Searching for the best lower bound from a fixed number of operators: 6 electrons in 5 orbitals of methyl isocyanate with its C1–H7 bond stretched to 1.70 Å

Methyl isocyanate (C₂H₃NO, SMILES CN=C=O, with its heavy atoms numbered from the left), with its C1–H7 bond stretched from 1.09 to 1.70 Å. Bond lengths in Å: N–C3 1.19; C1–H5 1.09. We keep 6 electrons in 5 localized RHF/cc-pVDZ orbitals, and freeze the other 24. Filled in the mean field: 1 = σ(C1–H5), 2 = σ(C1–H7), 3 = π(N–C3). Empty: 4 = σ*(C1–H7), 5 = σ*(C1–H5).

Let a_p and b_p remove an up and a down electron from orbital p, and E_pq = a_p†a_q + b_p†b_q. Then H = Σ h_pq E_pq + ½ Σ (pq|rs) (E_pq E_rs − δ_qr E_ps) is defined by these rounded integrals, with h_pq = h_qp and (pq|rs) = (qp|rs) = (rs|pq). Any others are set to zero. That can drop small repulsion integrals, apart from their mean field, which we add to h. With that and the rounding, this H is only a model of the active space. Energies are in millihartree.
h11 = −2643, h22 = −2169, h33 = −2140, h44 = −1906, h55 = −1738, h12 = −82, h13 = −19, h14 = −34, h15 = −203, h23 = 107, h24 = −295, h25 = −27, h34 = 21, h35 = −10, h45 = −26
(11|11) = 710, (11|22) = 353, (11|33) = 257, (11|44) = 386, (11|55) = 638, (22|22) = 517, (22|33) = 245, (22|44) = 507, (22|55) = 349, (33|33) = 594, (33|44) = 263, (33|55) = 258, (44|44) = 536, (44|55) = 383, (55|55) = 629
(12|12) = 16, (14|14) = 22, (15|15) = 152, (23|23) = 4, (24|24) = 159, (25|25) = 14, (34|34) = 14, (35|35) = 2, (45|45) = 20
(11|13) = 4, (11|14) = −2, (11|15) = 10, (11|23) = −18, (11|24) = 116, (11|25) = 27, (11|34) = −18, (11|35) = 8, (11|45) = 6, (22|12) = 25, (22|14) = 25, (22|15) = 67, (22|23) = −4, (22|24) = −7, (22|34) = −31, (22|35) = 4, (22|45) = 8, (33|12) = −3, (33|14) = −4, (33|15) = 34, (33|23) = −4, (33|24) = 45, (33|25) = −7, (33|34) = 54, (33|35) = −11, (33|45) = −12, (44|12) = 20, (44|13) = 3, (44|14) = 20, (44|15) = 87, (44|23) = −6, (44|24) = 8, (44|34) = −32, (44|35) = 5, (44|45) = 2, (55|12) = −3, (55|13) = 3, (55|14) = −3, (55|15) = −5, (55|23) = −18, (55|24) = 116, (55|25) = 21, (55|34) = −18, (55|35) = 8
(12|13) = −2, (12|14) = 18, (12|15) = 14, (12|24) = 6, (12|25) = 9, (12|45) = 13, (13|14) = −3, (13|15) = 2, (13|24) = 2, (13|25) = −2, (13|45) = −2, (14|15) = 8, (14|24) = 2, (14|25) = 12, (14|35) = −2, (14|45) = 17, (15|23) = −7, (15|24) = 43, (15|25) = −10, (15|34) = −6, (15|45) = −7, (23|24) = −20, (23|34) = 2, (23|45) = 2, (24|25) = 5, (24|34) = 3, (24|35) = 3, (24|45) = −6, (25|35) = −2, (25|45) = 15, (34|35) = −3, (35|45) = −2

E₀ is the lowest energy of this finite-basis H for 6 electrons with total spin 0. ⟨H⟩ is linear in the moments γ_pq = ⟨E_pq⟩ and Γ(pq|rs) = ⟨E_pq E_rs⟩ − δ_qr γ_ps, the spin-free one- and two-electron reduced density matrices (RDMs). As H is real, we can take the state to be real, with γ_pq = γ_qp and Γ(pq|rs) = Γ(rs|pq) = Γ(qp|sr). Minimizing ⟨H⟩ over all values of the moments that meet a chosen set of necessary conditions is a semidefinite program, and gives a lower bound (the variational 2-RDM method, or bootstrap).

Our operators are the excitations E_pq, the triplet excitations M_pq = √6 b_p†a_q, the singlet pairs S_pq = b_q a_p + b_p a_q, the triplet pairs T_pq = √6 a_q a_p, the hole pairs S† and T†, and c_p = √2 a_p and c†. The square roots only clear fractions. Averaging a state over all directions of its spin leaves γ and Γ unchanged, so we always do so, for trial states too. Then γ and Γ determine the averages of our operators' products, through ⟨a_p†a_q⟩ = γ_pq/2, ⟨a_p†b_r†b_s a_q⟩ = [2Γ(pq|rs) + Γ(ps|rq)]/6 and ⟨a_p†a_r†a_s a_q⟩ = [Γ(pq|rs) − Γ(ps|rq)]/6, and the same with a and b exchanged.

The N-representability conditions that we impose are:
- Sum rules, two for the number of electrons and one for the total spin: Σ γ_pp = 6, Σ_r Γ(pq|rr) = 5γ_pq and Σ_r Γ(pr|rq) = −γ_pq.
- The square O†O has ⟨O†O⟩ ≥ 0 for every real combination O of the operators in a chosen basis, so that their moment matrix ⟨A†B⟩ is positive semidefinite. It has a block for each type of operator, and the constant 1 counts as type E. Complete blocks give the P (S, T), Q (S†, T†) and G (E, M) conditions.

For a cubic operator O, the three-body terms cancel in the anticommutator {O†, O} = O†O + OO†, which we take as its square. So ⟨{O†, O}⟩ ≥ 0 is one more condition on the same moments (Erdahl). Cubic operators in the basis get blocks of their own, with entries ⟨{A†, B}⟩. The blocks Ec and Ma hold the products E_pq c_r (spin 1/2) and M_pq a_r (spin 3/2), and if complete they give the T2 condition. Sc and Ta hold S_pq c_r (spin 1/2) and T_pq a_r (spin 3/2), and give T1. Not all are independent, as S_pq c_r + S_qr c_p + S_rp c_q = 0.

This H is small enough to diagonalize, so we do that first. To make a trial state, we take the main kets of the exact lowest state, and optimize and round their amplitudes. This trial state, which we don't normalize, gives an upper bound. In its kets, pq creates the singlet pair a_p†b_q† + a_q†b_p†, and pp creates a_p†b_p†.
ψ = 1000|11 22 33⟩ − 214|11 33 44⟩ − 87|22 33 55⟩ + 20|33 44 55⟩ + 17|11 23 44⟩ + 15|12 33 45⟩ − 11|22 33 44⟩ − 10|11 33 45⟩ − 10|15 24 33⟩ − 9|12 33 55⟩ − 8|11 22 44⟩ + 8|11 24 33⟩ − 7|12 33 44⟩ + 6|11 22 34⟩ − 6|11 33 55⟩ − 6|22 33 45⟩ + 4|15 33 44⟩ − 3|14 22 33⟩ + 3|15 22 34⟩ + 3|25 33 44⟩ − 2|11 24 35⟩ + 2|14 33 55⟩ − 2|15 22 33⟩ − 2|15 23 44⟩ + |11 22 45⟩ − |13 22 55⟩ − |23 44 55⟩
Its energy is U ≈ −8754.318, and its correlation energy, counted from its first ket, is 51. The orbitals hold 1.98, 1.91, 2.00, 0.09 and 0.02 electrons. By the gap we mean U minus the lower bound, and by a gain or loss a rise or fall of the lower bound. We also use E₀ to judge our progress and decide when to stop.

We start with every linear and quadratic operator in the basis. The bound is then −8755.582.

We may add 13 operators, and want the smallest gap. We first choose them greedily. At each step we look for single operators or small groups that would rule out the current minimizer, and shortlist them, mainly by cheap estimates that use ψ. We try each candidate by solving again, and keep the one that raises the bound most per operator. Those that we show or work through are picked afterwards: the winner, and a sample that favours large gains and violations. Choices are made before rounding, and ties or very near ties are broken arbitrarily. Gains, losses and computed bounds follow from the rounded gaps, so a very small gain or loss shows as zero. Moments, matrix entries, weights and other diagnostics are each rounded from unrounded values, so they can disagree in the last digits, or show as zero when small. Numbers are computed in floating point unless they are called proved. Proved bounds are rounded outwards, and the windows between them come from the printed numbers, as do percentages. By the minimizer we mean the optimal moments, taken near their analytic centre if they aren't unique.

In tables, O combines the new operators, and perhaps some already in the basis, so that its square has a negative average at the minimizer.

Steps 1 and 2, showing only what we keep:
step | gap | add | O | ⟨{O†, O}⟩ | in ψ | gain
1 | 1.264 | M11a5, M12a4, M21a4 | M11a5 − 0.7 M12a4 − 0.2 M21a4 | −0.010 | 0.0028 | 0.550
2 | 0.714 | M42a4 | M12a4 − 0.6 M42a4 + 0.06 M21a4 | −0.0012 | 0.0019 | 0.035

Step 3. The gap is 0.679. We try 43 candidates, and show 9.
(a) The minimizer has Γ(44|55) = 0.0062 (0.0038 in ψ) and Γ(44|44) = 0.0905 (0.0891 in ψ). For A = M44a5, B = M52a4 and C = M51a4,
⟨{A†, A}⟩ = 3γ44 − 3Γ(44|44) − Γ(44|55) − 2Γ(45|54) = 0.00118
⟨{A†, B}⟩ = 3Γ(25|45) = −0.00273, ⟨{B†, B}⟩ = 3γ55 + Γ(22|44) − 2Γ(22|55) − Γ(24|42) − Γ(25|52) − 2Γ(44|55) − Γ(45|54) = 0.0045
⟨{A†, C}⟩ = 3Γ(15|45) = 0.006, ⟨{B†, C}⟩ = Γ(12|44) − 2Γ(12|55) − Γ(14|42) − Γ(15|52) = 0.004, ⟨{C†, C}⟩ = 3γ55 + Γ(11|44) − 2Γ(11|55) − Γ(14|41) − Γ(15|51) − 2Γ(44|55) − Γ(45|54) = 0.31
So O = A + 0.6B − 0.03C has ⟨{O†, O}⟩ = −0.00070, against 0.0028 in ψ.
Adding M44a5, M51a4 and M52a4 gains 0.034, and separately they gain 0.006, 0.006 and 0.005.
(b) The minimizer has Γ(12|45) = −0.029 (−0.022 in ψ; coefficient 26 in ⟨H⟩). For A = M11a5, B = M12a4, C = M21a4 and D = M41a2,
⟨{A†, A}⟩ = 3γ11 − 3Γ(11|11) − Γ(11|55) − 2Γ(15|51) = 0.00473
⟨{A†, B}⟩ = Γ(12|54) − Γ(14|52) = −0.00109, ⟨{B†, B}⟩ = 3γ11 − 2Γ(11|22) − 2Γ(11|44) − Γ(12|21) − Γ(14|41) + Γ(22|44) − Γ(24|42) = 0.0009
⟨{A†, C}⟩ = −2Γ(12|45) − Γ(15|42) = 0.03604, ⟨{B†, C}⟩ = −3Γ(12|12) = −0.0124, ⟨{C†, C}⟩ = 3γ22 − 2Γ(11|22) + Γ(11|44) − Γ(12|21) − Γ(14|41) − 2Γ(22|44) − Γ(24|42) = 0.3042
⟨{A†, D}⟩ = −2Γ(14|25) − Γ(15|24) = 0.1243, ⟨{B†, D}⟩ = 3Γ(14|14) = −0.044, ⟨{C†, D}⟩ = −3Γ(24|24) = 1.231, ⟨{D†, D}⟩ = 3γ44 + Γ(11|22) − 2Γ(11|44) − Γ(12|21) − Γ(14|41) − 2Γ(22|44) − Γ(24|42) = 5.68
So O = A − 0.6B − 0.28C + 0.03D has ⟨{O†, O}⟩ = −0.00066, against 0.0013 in ψ.
Adding M41a2 gains 0.032.
Gains from other candidates: M12a5 → 0.005; M44a5 and M51a4 → 0.025; M51a2 → 0.013; M51a4 → 0.006; S12c5 and S15c2 → 0.014; S25c4 → 0.009; S25c4 and S44c1 → 0.017.
We keep M41a2, which takes two electrons from σ(C1–H5) and σ(C1–H7) and puts one into σ*(C1–H7).

Step 4. The gap is 0.647. We try 48 candidates, and show 8.
(a) The minimizer has Γ(44|44) = 0.0902 (0.0891 in ψ) and Γ(44|55) = 0.0060 (0.0038 in ψ). For A = M12a4, B = M44a5 and C = M51a4,
⟨{A†, A}⟩ = 3γ11 − 2Γ(11|22) − 2Γ(11|44) − Γ(12|21) − Γ(14|41) + Γ(22|44) − Γ(24|42) = 0.0007
⟨{A†, B}⟩ = Γ(12|54) + 2Γ(14|52) = −0.0018, ⟨{B†, B}⟩ = 3γ44 − 3Γ(44|44) − Γ(44|55) − 2Γ(45|54) = 0.0012
⟨{A†, C}⟩ = −3Γ(12|15) = 0.004, ⟨{B†, C}⟩ = 3Γ(15|45) = 0.006, ⟨{C†, C}⟩ = 3γ55 + Γ(11|44) − 2Γ(11|55) − Γ(14|41) − Γ(15|51) − 2Γ(44|55) − Γ(45|54) = 0.31
So O = A + 0.9B − 0.03C has ⟨{O†, O}⟩ = −0.0019, against 0.0015 in ψ.
Adding M44a5 and M51a4 gains 0.027, and separately they gain 0.006 and 0.007.
(b) The minimizer has Γ(12|45) = −0.029 (−0.022 in ψ; coefficient 26 in ⟨H⟩). For A = M11a5, B = M21a4, C = M41a2 and D = M51a2,
⟨{A†, A}⟩ = 3γ11 − 3Γ(11|11) − Γ(11|55) − 2Γ(15|51) = 0.00490
⟨{A†, B}⟩ = −2Γ(12|45) − Γ(15|42) = 0.0357, ⟨{B†, B}⟩ = 3γ22 − 2Γ(11|22) + Γ(11|44) − Γ(12|21) − Γ(14|41) − 2Γ(22|44) − Γ(24|42) = 0.305
⟨{A†, C}⟩ = −2Γ(14|25) − Γ(15|24) = 0.124, ⟨{B†, C}⟩ = −3Γ(24|24) = 1.229, ⟨{C†, C}⟩ = 3γ44 + Γ(11|22) − 2Γ(11|44) − Γ(12|21) − Γ(14|41) − 2Γ(22|44) − Γ(24|42) = 5.68
⟨{A†, D}⟩ = −3Γ(15|25) = −0.064, ⟨{B†, D}⟩ = −3Γ(24|25) = 0.06, ⟨{C†, D}⟩ = 3γ45 − 2Γ(11|45) − Γ(14|51) − 2Γ(22|45) − Γ(24|52) = 0.00, ⟨{D†, D}⟩ = 3γ55 + Γ(11|22) − 2Γ(11|55) − Γ(12|21) − Γ(15|51) − 2Γ(22|55) − Γ(25|52) = 5.68
So O = A − 0.25B + 0.03C + 0.01D has ⟨{O†, O}⟩ = −0.00078, against 0.0013 in ψ.
Adding M51a2 gains 0.033.
Gains from other candidates: M11a4 and M12a5 → 0.040; M22a5 → 0.004; M41a5 → 0.002; M44a5 → 0.006; M52a5 → 0.000; S25c4 and S44c1 → 0.014.
We keep M51a2, which takes two electrons from σ(C1–H5) and σ(C1–H7) and puts one into σ*(C1–H5).

The dual solution is a certificate: it writes ⟨H⟩ as the bound plus nonnegative terms, such as weighted squares. A term's slack is its value in ψ, so the slacks add up to the gap and show where the bound, or ψ, falls short. In a tight certificate, an operator's square can therefore have a large weight only if the operator nearly annihilates ψ. A certificate's split into squares isn't unique, so squares that we quote in different places can come from different splits.

Step 5. The gap is 0.614. We try 48 candidates, and show 8.
Slack in each block or other part of the certificate, leaving out any that rounds to zero: E 0.31, M 0.06, S 0.04, S† 0.07, T† 0.08, Ma 0.05.
Terms with most slack, taking at most one from each block: the square of E24 + 0.71 E55 + 0.69 E11 − 1.18 + … with weight 186 has 0.16; the square of T24† + 0.67 T15† + 0.15 T14† + 0.08 T35† + … with weight 102 has 0.08.
The off-diagonal moments that lower the minimizer's energy most, relative to ψ, are Γ(15|24) = −0.074 (−0.067 in ψ; coefficient 86 in ⟨H⟩), Γ(15|44) = −0.0059 (−0.0036 in ψ; coefficient 174 in ⟨H⟩), Γ(14|25) = −0.021 (−0.010 in ψ; coefficient 24 in ⟨H⟩) and Γ(15|15) = −0.1744 (−0.1727 in ψ; coefficient 152 in ⟨H⟩).
The minimizer has Γ(11|44) = 0.1799 (0.1786 in ψ). For A = M12a4, B = M21a5, C = M41a2 and D = M51a2,
⟨{A†, A}⟩ = 3γ11 − 2Γ(11|22) − 2Γ(11|44) − Γ(12|21) − Γ(14|41) + Γ(22|44) − Γ(24|42) = 0.00092
⟨{A†, B}⟩ = 0, ⟨{B†, B}⟩ = 3γ22 − 2Γ(11|22) + Γ(11|55) − Γ(12|21) − Γ(15|51) − 2Γ(22|55) − Γ(25|52) = 0.00154
⟨{A†, C}⟩ = 3Γ(14|14) = −0.0607, ⟨{B†, C}⟩ = −3Γ(24|25) = 0.059, ⟨{C†, C}⟩ = 3γ44 + Γ(11|22) − 2Γ(11|44) − Γ(12|21) − Γ(14|41) − 2Γ(22|44) − Γ(24|42) = 5.67
⟨{A†, D}⟩ = 3Γ(14|15) = −0.039, ⟨{B†, D}⟩ = −3Γ(25|25) = 0.006, ⟨{C†, D}⟩ = 3γ45 − 2Γ(11|45) − Γ(14|51) − 2Γ(22|45) − Γ(24|52) = 0, ⟨{D†, D}⟩ = 3γ55 + Γ(11|22) − 2Γ(11|55) − Γ(12|21) − Γ(15|51) − 2Γ(22|55) − Γ(25|52) = 5.68
So O = A − 0.53B + 0.02C + 0.007D has ⟨{O†, O}⟩ = −0.00037, against 0.00040 in ψ.
Adding M21a5 gains 0.018.
Other candidates:
add | O | ⟨{O†, O}⟩ | in ψ | gain
M11a4 | M12a4 − 0.4 M11a4 + 0.4 M11a5 + 0.02 M51a2 | −0.00089 | 0.00029 | 0.026
M12a5 | M12a4 + 0.4 M11a5 + 0.07 M12a5 + 0.02 M51a2 | −0.00088 | 0.00041 | 0.054
M41a3 | M11a5 − 0.23 M21a4 + 0.03 M41a2 + 0.012 M51a2 + 0.006 M41a3 | −0.00012 | 0.00076 | 0.017
M41a5 | M11a5 − 0.5 M41a5 − 0.25 M21a4 + 0.033 M41a2 + 0.01 M51a2 | −0.00025 | 0.0010 | 0.002
M44a5 | M12a4 + M44a5 | −0.0016 | 0.0019 | 0.006
S24c5, S45c2 | S24c5 + 0.8 S45c2 | −0.00094 | 0.00042 | 0.010
S25c1 | S25c1 | −0.00076 | 0.00052 | 0.005
We keep M12a5, which takes two electrons from σ(C1–H7) and σ*(C1–H5) and puts one into σ(C1–H5).

Step 6. The gap is 0.560. We try 48 candidates, and show 7.
add | O | ⟨{O†, O}⟩ | in ψ | gain
M11a2 | M11a5 − 0.6 M12a4 − 0.4 M11a2 − 0.22 M21a4 + 0.022 M41a2 + 0.01 M51a2 | −0.00017 | 0.00030 | 0.001
M22a5, M32a5 | M22a5 − 0.5 M42a4 + 0.3 M21a4 + 0.1 M32a5 − 0.04 M41a2 − 0.01 M51a2 | −0.0011 | 0.0016 | 0.016
M41a3 | M11a5 − 0.22 M21a4 + 0.05 M12a5 + 0.03 M41a2 + 0.016 M51a2 + 0.007 M41a3 | −0.00020 | 0.00026 | 0.026
M44a5 | M44a5 + 0.9 M12a4 | −0.0012 | 0.0017 | 0.008
M44a5, M51a4 | M44a5 + 0.7 M12a4 + 0.7 M42a4 − 0.1 M51a4 | −0.0039 | 0.0018 | 0.021
M52a3 | M12a4 + 0.06 M21a4 + 0.05 M12a5 + 0.01 M51a2 + 0.005 M52a3 | −0.00010 | 0.00013 | 0.011
S11c5, S22c5 | S11c5 − 0.06 S22c5 | −0.00048 | 0.0011 | 0.006
We keep M41a3, which takes two electrons from σ(C1–H5) and π(N–C3) and puts one into σ*(C1–H7).

Step 7. The gap is 0.534. We try 63 candidates, and show 7.
add | O | ⟨{O†, O}⟩ | in ψ | gain
M11a4 | M12a4 + 0.8 M11a4 − 0.4 M42a4 + 0.15 M12a5 + 0.02 M41a2 | −0.00067 | 0.00059 | 0.004
M11a4, M41a5, M52a5 | M41a5 − 0.6 M11a4 − 0.4 M52a5 − 0.1 M12a5 | −0.0014 | 0.0027 | 0.031
M22a5 | M12a4 − 0.6 M22a5 − 0.1 M21a4 + 0.08 M12a5 + 0.02 M41a2 + 0.02 M51a2 | −0.00091 | 0.0010 | 0.005
M44a5 | M44a5 + 0.9 M12a4 | −0.0011 | 0.0017 | 0.011
M44a5, M51a4 | M44a5 + 0.8 M12a4 + 0.7 M42a4 − 0.1 M51a4 | −0.0038 | 0.0018 | 0.024
S11c5, S22c5 | S11c5 − 0.06 S22c5 | −0.00053 | 0.0011 | 0.007
S11c5, S24c1 | S11c5 − 0.5 S24c1 | −0.0010 | 0.0023 | 0.002
We keep M44a5 and M51a4. The new certificate has M51a4 in the square of M12a4 + 0.55 M44a5 − 0.48 M11a5 − 0.03 M51a4 + …, with weight 37, and its cross terms with M51a4 supply −7.5 of the coefficient −14 of Γ(15|45) in ⟨H⟩.

Step 8. The gap is 0.510. We try 48 candidates, and show 10.
add | O | ⟨{O†, O}⟩ | in ψ | gain
M11a4, M41a5 | M41a5 − 0.9 M11a4 − 0.1 M12a5 + 0.1 M51a4 + 0.02 M51a2 | −0.0017 | 0.0031 | 0.024
M11a4, M41a5, M54a5 | M54a5 − 0.8 M41a5 − 0.1 M11a4 − 0.1 M51a4 | −0.0022 | 0.0024 | 0.049
M21a2 | M12a4 + 0.3 M11a5 + 0.3 M21a2 + 0.06 M12a5 + 0.015 M51a2 + 0.01 M41a2 | −0.00015 | 0.00039 | 0.005
M24a5 | M44a5 − 0.3 M11a5 + 0.3 M12a4 − 0.2 M42a4 − 0.01 M24a5 | −0.00030 | 0.00050 | 0.007
M31a5 | M44a5 + 0.3 M42a4 − 0.24 M31a5 − 0.11 M21a4 − 0.04 M51a4 + 0.014 M41a2 | −0.000052 | 0.00070 | 0.003
M41a5, M54a5 | M54a5 − 0.9 M41a5 − 0.1 M51a4 | −0.0025 | 0.0029 | 0.027
M42a5 | M44a5 − 0.4 M11a5 + 0.4 M12a4 − 0.04 M42a5 − 0.02 M51a4 | −0.00025 | 0.00045 | 0.009
M51a5 | M44a5 − 0.5 M11a5 − 0.5 M51a5 | −0.00052 | 0.0012 | 0.014
M52a4 | M44a5 + 0.4 M42a4 + 0.4 M52a4 − 0.06 M21a4 − 0.06 M51a4 | −0.00062 | 0.0010 | 0.012
S11c5, S14c5, S22c5 | S11c5 − 0.6 S14c5 − 0.07 S22c5 | −0.0014 | 0.0010 | 0.017
We keep M11a4, M41a5 and M54a5. The new certificate has M11a4 in the square of M11a4 − 0.56 M54a5 − 0.42 M11a5 + 0.09 M12a5 + …, with weight 74, and its cross terms with M11a4 supply 13 of the coefficient 26 of Γ(12|45) in ⟨H⟩.

With 13 operators added, the bound is −8754.779 and the gap is 0.461.

Later choices can make earlier ones redundant, so we next try swaps. We take out each of the added operators in turn, try up to 20 likely others in its place, and list the best of them. For up to seven rounds we make the best swap, unless it gains very little. After the first round, a table may show only the best swap and a random sample of the others.

Swap 1. The gap is 0.461.
take out | gap without it | put in | gap then
M11a4 | 0.483 | M21a5 | 0.431
M11a5 | 0.603 | M21a5 | 0.473
M12a4 | 0.626 | M21a5 | 0.467
M12a5 | 0.486 | M21a5 | 0.426
M21a4 | 0.521 | M21a5 | 0.446
M41a2 | 0.472 | M21a5 | 0.439
M41a3 | 0.471 | M21a5 | 0.440
M41a5 | 0.484 | M21a5 | 0.431
M42a4 | 0.488 | M21a5 | 0.427
M44a5 | 0.495 | M21a5 | 0.430
M51a2 | 0.479 | M21a5 | 0.426
M51a4 | 0.474 | M21a5 | 0.433
M54a5 | 0.486 | M14a5 | 0.464
Without M12a5, the minimizer has Γ(22|55) = 0.0320 (0.0310 in ψ). For A = M21a5, B = M11a4, C = M21a4 and D = M41a2,
⟨{A†, A}⟩ = 3γ22 − 2Γ(11|22) + Γ(11|55) − Γ(12|21) − Γ(15|51) − 2Γ(22|55) − Γ(25|52) = 0.00108
⟨{A†, B}⟩ = −2Γ(12|54) − Γ(14|52) = 0.00213, ⟨{B†, B}⟩ = 3γ11 − 3Γ(11|11) − Γ(11|44) − 2Γ(14|41) = 0.0096
⟨{A†, C}⟩ = Γ(11|45) − Γ(14|51) − 2Γ(22|45) − Γ(24|52) = 0.0095, ⟨{B†, C}⟩ = 3γ12 − 3Γ(11|12) − 2Γ(12|44) − Γ(14|42) = −0.0033, ⟨{C†, C}⟩ = 3γ22 − 2Γ(11|22) + Γ(11|44) − Γ(12|21) − Γ(14|41) − 2Γ(22|44) − Γ(24|42) = 0.307
⟨{A†, D}⟩ = −3Γ(24|25) = 0.0571, ⟨{B†, D}⟩ = −3Γ(14|24) = −0.039, ⟨{C†, D}⟩ = −3Γ(24|24) = 1.226, ⟨{D†, D}⟩ = 3γ44 + Γ(11|22) − 2Γ(11|44) − Γ(12|21) − Γ(14|41) − 2Γ(22|44) − Γ(24|42) = 5.67
So O = A − 0.3B + 0.1C − 0.03D has ⟨{O†, O}⟩ = −0.00055, against 0.00029 in ψ.
We swap M12a5 for M21a5.

Swap 2. The gap is 0.426.
Terms with most slack: the square of E24 + 0.29 E55 + 0.27 E11 − 0.38 + … with weight 206 has 0.12; the square of T24† + 0.63 T15† + 0.15 T14† + 0.09 T35† + … with weight 62 has 0.05.
take out | gap without it | put in | gap then
M11a5 | 0.683 | M12a5 | 0.473
M21a5 | 0.486 | M12a5 | 0.461
M41a2 | 0.478 | M12a5 | 0.439
M42a4 | 0.445 | M24a5 | 0.412
M44a5 | 0.447 | M14a5 | 0.416
M51a2 | 0.489 | M12a5 | 0.426
Without M42a4, the minimizer has Γ(44|44) = 0.0901 (0.0891 in ψ) and Γ(44|55) = 0.0050 (0.0038 in ψ). For A = M44a5, B = M41a5, C = M21a4 and D = M24a5,
⟨{A†, A}⟩ = 3γ44 − 3Γ(44|44) − Γ(44|55) − 2Γ(45|54) = 0.001499
⟨{A†, B}⟩ = −3Γ(14|44) + Γ(14|55) − Γ(15|54) = 0.00010, ⟨{B†, B}⟩ = 3γ44 − 2Γ(11|44) + Γ(11|55) − Γ(14|41) − Γ(15|51) − 2Γ(44|55) − Γ(45|54) = 0.00163
⟨{A†, C}⟩ = Γ(12|45) + 2Γ(15|42) = 0.01698, ⟨{B†, C}⟩ = −3Γ(24|54) = −0.0003, ⟨{C†, C}⟩ = 3γ22 − 2Γ(11|22) + Γ(11|44) − Γ(12|21) − Γ(14|41) − 2Γ(22|44) − Γ(24|42) = 0.306
⟨{A†, D}⟩ = 3γ24 − 3Γ(24|44) − 2Γ(24|55) − Γ(25|54) = 0.0513, ⟨{B†, D}⟩ = −3Γ(14|24) = −0.0450, ⟨{C†, D}⟩ = Γ(12|25) + Γ(14|45) + 2Γ(15|22) − Γ(15|44) = −0.003, ⟨{D†, D}⟩ = 3γ22 − 2Γ(22|44) − 2Γ(22|55) − Γ(24|42) − Γ(25|52) + Γ(44|55) − Γ(45|54) = 5.68
So O = A − 0.4B − 0.06C − 0.012D has ⟨{O†, O}⟩ = −0.00012, against 0.0012 in ψ.
We swap M42a4 for M24a5.

Swap 3. The gap is 0.412.
take out | gap without it | put in | gap then
M11a4 | 0.480 | M12a5 | 0.407
M24a5 | 0.445 | M42a5 | 0.426
M41a2 | 0.493 | M12a5 | 0.430
M51a2 | 0.481 | M12a5 | 0.407
M51a4 | 0.444 | M22a5 | 0.414
Without M11a4, the minimizer has Γ(14|51) = −0.0027 (−0.0035 in ψ; coefficient 16 in ⟨H⟩) and Γ(55|55) = 0.0159 (0.0155 in ψ). For A = M54a5, B = M11a5, C = M12a5 and D = M21a4,
⟨{A†, A}⟩ = 3γ55 − Γ(44|55) − 2Γ(45|54) − 3Γ(55|55) = 0.00113
⟨{A†, B}⟩ = −Γ(11|45) − 2Γ(14|51) = −0.00042, ⟨{B†, B}⟩ = 3γ11 − 3Γ(11|11) − Γ(11|55) − 2Γ(15|51) = 0.00434
⟨{A†, C}⟩ = −Γ(12|45) − 2Γ(15|42) = −0.0153, ⟨{B†, C}⟩ = −3Γ(11|12) + Γ(12|55) − Γ(15|52) = −0.0087, ⟨{C†, C}⟩ = 3γ11 − 2Γ(11|22) − 2Γ(11|55) − Γ(12|21) − Γ(15|51) + Γ(22|55) − Γ(25|52) = 0.307
⟨{A†, D}⟩ = Γ(12|55) + 2Γ(15|52) = 0.0002, ⟨{B†, D}⟩ = −2Γ(12|45) − Γ(15|42) = 0.0304, ⟨{C†, D}⟩ = 0, ⟨{D†, D}⟩ = 3γ22 − 2Γ(11|22) + Γ(11|44) − Γ(12|21) − Γ(14|41) − 2Γ(22|44) − Γ(24|42) = 0.307
So O = A + 0.7B + 0.07C − 0.07D has ⟨{O†, O}⟩ = −0.00032, against 0.00069 in ψ.
We swap M11a4 for M12a5.

Swap 4. The gap is 0.407.
take out | gap without it | put in | gap then
M11a5 | 1.017 | M11a4 | 0.436
M12a4 | 0.500 | M22a4 | 0.439
M12a5 | 0.480 | M11a4 | 0.412
M21a4 | 0.780 | M11a4 | 0.438
M21a5 | 0.479 | M52a4 | 0.466
M24a5 | 0.442 | M42a5 | 0.416
M41a2 | 0.536 | M11a4 | 0.430
M41a3 | 0.471 | M11a4 | 0.437
M41a5 | 0.458 | M42a5 | 0.443
M44a5 | 0.477 | M11a4 | 0.421
M51a2 | 0.512 | M11a4 | 0.407
M51a4 | 0.457 | M11a4 | 0.427
M54a5 | 0.477 | S25c1 | 0.446
These swaps would gain very little, if anything, so we stop.

A greedy search favours the blocks that it has already opened. So for each block that lacks more than 5 operators at the start, we also try filling it first, and using the others only once it stops gaining. In both stages we undo any last steps that gain little per operator. These are the operators picked, with the gap after each:
Block Ec first: E12c5, E21c5, E25c1 and E45c5 → 0.987; E54c5 → 0.917; E51c1 → 0.855; E41c1 → 0.791; E14c1, E15c2, E22c4 and E42c2 → 0.599; E21c4 → 0.572; E14c2 → 0.554.
Block Ma first: we end with the same operators as the greedy search.
Block Sc first: S11c4, S12c5, S22c4 and S25c1 → 0.724; S33c4 → 0.686; S55c4 → 0.650; S22c5 and S44c5 → 0.581; S11c5 and S14c5 → 0.479; S15c4 → 0.443; S15c3 → 0.424; S55c1 → 0.408.
Block Ta first: we find no operator or small group in it that is worth adding.
We also try a beam search, with a tighter shortlist. It extends each basis by only its most promising candidates, and keeps the best four such bases of each size, counting those with equal gaps as one. It picks these, with the gap after each: M12a5, M21a5 and M22a4 → 0.844; M42a3 → 0.673; M51a2 → 0.629; M41a2 → 0.598; M11a5 → 0.530; M42a4 → 0.491; M12a4 → 0.459; M51a5 → 0.435; M33a4 → 0.409; M44a5 → 0.389; M21a4 → 0.370.

We can also work downwards, by completing blocks and then repeatedly dropping the new operators that the certificate needs least, until few enough are left:
blocks completed | new operators | gap with them all | left after pruning | gap
Ec | 125 | 0.031 | E11c5, E12c5, E15c1, E21c4, E21c5, E41c1, E41c2, E42c1, E45c5, E51c1, E52c1, E54c5, E55c5 | 0.814
Ma | 50 | 0.099 | M11a4, M12a5, M13a5, M21a2, M21a3, M21a4, M21a5, M22a4, M41a2, M41a5, M42a5, M51a3, M54a5 | 0.438
Sc | 50 | 0.120 | S11c4, S12c5, S22c1, S22c3, S22c4, S22c5, S24c1, S25c1, S33c4, S34c1, S44c2, S44c5, S55c4 | 0.436

The best choice that we kept is M11a5, M12a4, M12a5, M21a4, M21a5, M22a4, M33a4, M41a2, M42a3, M42a4, M44a5, M51a2 and M51a5, with a gap of 0.370 against the greedy 0.461. It has 8 operators in common with the greedy choice.

Completing every cubic block would leave a gap of 0.031.

The sum-of-squares certificate for the conditions that we chose, rounded to rational numbers and verified in exact arithmetic, proves E₀ ≥ −8754.689. These are some of its main squares:
weight | operator | slack
478 | E15 + 0.1 E24 + 0.09 E51 + 0.08 E44 + … | 0.068
181 | E24 + 0.23 E55 + 0.22 E11 − 0.43 + … | 0.098
66 | S22† + 0.31 S12† + 0.21 S44† + 0.09 S23† + … | 0.005
150 | M22a4 + 0.44 M11a5 + 0.23 M33a4 − 0.22 M21a5 + … | 0.016
114 | M21a5 − 0.17 M12a4 − 0.09 M44a5 + 0.08 M42a4 + … | 0.010
36 | M44a5 + 0.36 M11a5 − 0.21 M21a4 − 0.2 M51a5 + … | 0.028
The sum E11 + E55 counts the electrons in σ(C1–H5) and σ*(C1–H5) together, and that number fluctuates much less than its parts: its variance is 0.0012 in ψ, against 0.033 for E55 alone.
To see why S22† and S44† go together, note that S22†|11 33 44⟩ = S44†|11 22 33⟩. These kets have amplitudes −214 and 1000 in ψ, so they cancel in S22† + 0.21 S44†. Its square averages to 0.0011 in ψ, against 0.18 for S22† alone.
Since M21a5 takes an electron from the nearly empty σ*(C1–H5), and its adjoint puts an electron into the nearly full σ(C1–H5), both nearly annihilate ψ, and its square averages to only 0.0018 there.

With the trial state, we have proved −8754.689 ≤ E₀ ≤ −8754.318, a window of 0.371, or 0.73% of ψ's correlation energy. Our earlier diagonalization gave E₀ ≈ −8754.348, so the lower bound is off by 0.341 and the upper by 0.030.